Shifting the density of four strictly correlated dipoles on 10 sites of a square lattice

A finite lattice model has four dipoles, at most one per site. The sites are A (0,0), B (1,0), C (1,1), D (2,1), E (3,1), F (0,2), G (1,2), H (2,2), J (0,3), K (1,3):

  A B
    C D E
  F G H
  J K

The dipolar pair energy 400/r³ is rounded to w = 400, 141, 50, 36, 18, 15, 13, 9 at squared distances r² = 1, 2, 4, 5, 8, 9, 10, 13. For 0 ≤ x ≤ 0.7 the mean occupations are ρ = A 0.1 + x, B 0.1 + x, C 0.3, D 0.2, E 0.2, F 0.7 − x, G 0.5, H 0.3, J 1 − x, K 0.6. A plan is a mixture of configurations (lists of occupied sites) with these means, and V(x) is the least mean repulsion of any plan.

The pair energies are
    B   C   D   E   F   G   H   J   K
A 400 141  36  13  50  36  18  15  13
B     400 141  36  36  50  36  13  15
C         400  50 141 400 141  36  50
D             400  36 141 400  18  36
E                  13  36 141   9  18
F                     400  50 400 141
G                         400 141 400
H                              36 141
J                                 400

Lower bounds. For a potential u on the sites, let c be the least of repulsion minus summed u over the 210 configurations. Averaging over a plan gives V(x) ≥ c + Σ u_i ρ_i(x), a line of slope u_A + u_B − u_F − u_J. Each u below is optimal at the stated x, and a configuration that attains c is in brackets.
1. At x = 0, u = (0, 35, 385, 152, 15, 749, 950, 385, 889, 749) has c = 387 − 1991 = −1604 (ADGJ) and Σuρ = 2605.6 − 1603x, so V ≥ 1001.6 − 1603x.
2. At x = 0.7, u = (384, 663, 544, 233, 0, 152, 510, 219, 84, 343) has c = 804 − 1790 = −986 (ABDG) and Σuρ = 1031.4 + 811x, so V ≥ 45.4 + 811x.
3. Lines 1 and 2 cross at x ≈ 0.40, where u = (189, 224, 469, 137, 0, 349, 798, 317, 468, 734) has c = 536 − 1741 = −1205 (ACFK) and Σuρ = 1856.2 − 404x, so V ≥ 651.2 − 404x.
4. Lines 1 and 3 cross at x ≈ 0.29, where u = (102, 137, 382, 137, 0, 615, 711, 251, 755, 734) has c = 655 − 1973 = −1318 (ACJK) and Σuρ = 2222.6 − 1131x, so V ≥ 904.6 − 1131x.
5. Lines 2 and 3 cross at x ≈ 0.50, where u = (370, 487, 467, 219, 0, 265, 623, 233, 384, 643) has c = 655 − 1864 = −1209 (ABGJ) and Σuρ = 1606.3 + 208x, so V ≥ 397.3 + 208x.
6. Lines 1 and 4 cross at x ≈ 0.21, where u = (90, 125, 370, 137, 0, 734, 830, 370, 874, 734) has c = 387 − 1931 = −1544 (ADGJ) and Σuρ = 2514.1 − 1393x, so V ≥ 970.1 − 1393x.
7. Lines 3 and 4 cross at x ≈ 0.35, where u = (123, 158, 403, 137, 0, 636, 732, 251, 755, 734) has c = 536 − 1896 = −1360 (ACFK) and Σuρ = 2258.3 − 1110x, so V ≥ 898.3 − 1110x.
8. Lines 3 and 5 cross at x ≈ 0.41, where u = (359, 476, 547, 219, 0, 345, 794, 313, 464, 734) has c = 914 − 2363 = −1449 (ABGK) and Σuρ = 1928.2 + 26x, so V ≥ 479.2 + 26x.
9. Lines 2 and 5 cross at x ≈ 0.58, where u = (370, 487, 368, 219, 0, 152, 510, 219, 370, 629) has c = 655 − 1737 = −1082 (ABGJ) and Σuρ = 1414.4 + 335x, so V ≥ 332.4 + 335x.
10. Lines 1 and 6 cross at x = 0.15, where u = (6, 41, 286, 137, 0, 755, 851, 286, 790, 734) has c = 387 − 1784 = −1397 (ADGJ) and Σuρ = 2388.1 − 1498x, so V ≥ 991.1 − 1498x.
11. Lines 5 and 9 cross at x ≈ 0.51, where u = (370, 473, 354, 205, 0, 166, 510, 219, 370, 629) has c = 655 − 1723 = −1068 (ABGJ) and Σuρ = 1415.8 + 307x, so V ≥ 347.8 + 307x.
12. Lines 2 and 9 cross at x ≈ 0.60, where u = (370, 649, 530, 219, 0, 152, 510, 219, 84, 343) has c = 571 − 1529 = −958 (ABEG) and Σuρ = 1021.6 + 783x, so V ≥ 63.6 + 783x.

Upper bounds. At both ends, and wherever the highest line changes, a plan attains it:
x = 0: 0.2 CFJK + 0.2 EFGJ + 0.2 FHJK + 0.1 ADGJ + 0.1 BGJK + 0.1 CFHJ + 0.1 DGJK costs 0.2·1168 + 0.2·999 + 0.2·1168 + 0.1·387 + 0.1·1019 + 0.1·804 + 0.1·1136 = 1001.6.
Lines 1 and 10, x = 10.5/105 = 0.1: 0.2 ADGJ + 0.2 CFJK + 0.2 FHJK + 0.1 BEGJ + 0.1 BGJK + 0.1 CFHK + 0.1 EFGJ costs 0.2·387 + 0.2·1168 + 0.2·1168 + 0.1·285 + 0.1·1019 + 0.1·664 + 0.1·999 = 841.3.
Lines 10 and 6, x = 21/105 = 0.2: 0.2 ADGJ + 0.2 CFJK + 0.1 AEGJ + 0.1 BEGJ + 0.1 BFHK + 0.1 BGJK + 0.1 CFHK + 0.1 FHJK costs 0.2·387 + 0.2·1168 + 0.1·250 + 0.1·285 + 0.1·419 + 0.1·1019 + 0.1·664 + 0.1·1168 = 691.5.
Lines 6 and 4, x = 65.5/262 = 0.25: 0.2 ADGJ + 0.2 BFHK + 0.2 CFJK + 0.15 AEGJ + 0.1 BGJK + 0.05 BEGJ + 0.05 CFHK + 0.05 CHJK costs 0.2·387 + 0.2·419 + 0.2·1168 + 0.15·250 + 0.1·1019 + 0.05·285 + 0.05·664 + 0.05·804 = 621.85.
Lines 4 and 7, x = 6.3/21 = 0.3: 0.2 ADGJ + 0.2 BFHK + 0.1 ACJK + 0.1 AEGJ + 0.1 BEGJ + 0.1 BGJK + 0.1 CFHK + 0.1 CFJK costs 0.2·387 + 0.2·419 + 0.1·655 + 0.1·250 + 0.1·285 + 0.1·1019 + 0.1·664 + 0.1·1168 = 565.3.
Lines 7 and 3, x = 247.1/706 = 0.35: 0.2 ADGJ + 0.2 BFHK + 0.15 ACJK + 0.15 BEGJ + 0.1 BGJK + 0.1 CFHK + 0.05 ACFK + 0.05 AEGJ costs 0.2·387 + 0.2·419 + 0.15·655 + 0.15·285 + 0.1·1019 + 0.1·664 + 0.05·536 + 0.05·250 = 509.8.
Lines 3 and 8, x = 172/430 = 0.4: 0.2 ADGJ + 0.2 BEGJ + 0.2 BFHK + 0.1 ACFK + 0.1 ACHK + 0.1 ACJK + 0.1 BGJK costs 0.2·387 + 0.2·285 + 0.2·419 + 0.1·536 + 0.1·504 + 0.1·655 + 0.1·1019 = 489.6.
Lines 8 and 5, x = 81.9/182 = 0.45: 0.2 BEGJ + 0.2 BFHK + 0.15 ACJK + 0.15 ADGJ + 0.1 ABGK + 0.1 ACHK + 0.05 ACFK + 0.05 BDGJ costs 0.2·285 + 0.2·419 + 0.15·655 + 0.15·387 + 0.1·914 + 0.1·504 + 0.05·536 + 0.05·504 = 490.9.
Lines 5 and 11, x = 49.5/99 = 0.5: 0.2 ACHK + 0.2 BEGJ + 0.1 ABGJ + 0.1 ABGK + 0.1 ACJK + 0.1 ADGJ + 0.1 BDFK + 0.1 BFHK costs 0.2·504 + 0.2·285 + 0.1·655 + 0.1·914 + 0.1·655 + 0.1·387 + 0.1·405 + 0.1·419 = 501.3.
Lines 11 and 9, x = 15.4/28 = 0.55: 0.25 ACHK + 0.2 BEGJ + 0.15 ABGJ + 0.15 BDFK + 0.1 ABGK + 0.05 ABHK + 0.05 ACJK + 0.05 ADGJ costs 0.25·504 + 0.2·285 + 0.15·655 + 0.15·405 + 0.1·914 + 0.05·623 + 0.05·655 + 0.05·387 = 516.65.
Lines 9 and 12, x = 268.8/448 = 0.6: 0.2 ABGJ + 0.2 ACHK + 0.1 ABGK + 0.1 ABHK + 0.1 ACEK + 0.1 BDFK + 0.1 BDGJ + 0.1 BEGJ costs 0.2·655 + 0.2·504 + 0.1·914 + 0.1·623 + 0.1·285 + 0.1·405 + 0.1·504 + 0.1·285 = 533.4.
Lines 12 and 2, x = 18.2/28 = 0.65: 0.2 ABGJ + 0.15 ABHK + 0.15 ACEK + 0.15 BDGJ + 0.1 ABGK + 0.1 ACHK + 0.05 ABEG + 0.05 BCHK + 0.05 BDFK costs 0.2·655 + 0.15·623 + 0.15·285 + 0.15·504 + 0.1·914 + 0.1·504 + 0.05·571 + 0.05·783 + 0.05·405 = 572.55.
x = 0.7: 0.2 ABGJ + 0.2 ABHK + 0.2 ACEK + 0.1 ABDG + 0.1 ABGK + 0.1 BCHK + 0.1 BDGJ costs 0.2·655 + 0.2·623 + 0.2·285 + 0.1·804 + 0.1·914 + 0.1·783 + 0.1·504 = 613.1.
Mixing neighbouring plans attains it in between, so V is exact throughout. Its greatest sag below its end-to-end chord is 297.55, and relative to that the largest gap was 42% with 2 lines, 17% with 3 or 4, 3.9% with 5, 3.1% with 6 to 8, 1.8% with 9 and 0.44% with 10 or 11.

At a kink two potentials are optimal, so their difference stops a combination of counts n from fluctuating:
x | slope | in every optimal plan
0.1 | −1603 → −1498 | 5n(ABF) + 4n(DEK) = 9
0.2 | −1498 → −1393 | 5n(FG) + 4n(DEK) = 9
0.25 | −1393 → −1131 | 131n(ABC) + 119n(DEK) = 250
0.3 | −1131 → −1110 | n(ABCFG) = 2
0.35 | −1110 → −404 | 353n(FJ) + 66n(DEK) = 419
0.4 | −404 → 26 | 128n(B) + 87n(A) + 43n(D) + 41n(C) + 2n(EK) = 130, and also n(AB) = 1
0.45 | 26 → 208 | 91n(AB) + 80n(DE) − 11n(K) − 91n(G) = 80
0.5 | 208 → 307 | 14n(AE) − 85n(F) − 99n(CG) = −85, and also n(CFG) = 1
0.55 | 307 → 335 | n(BCD) − n(F) = 1
0.6 | 335 → 783 | 81n(BC) − 143n(JK) = −62
0.65 | 783 → 811 | n(ABCD) = 2
For any bias b between −1110 and −404, V(x) − bx is least at x = 0.35.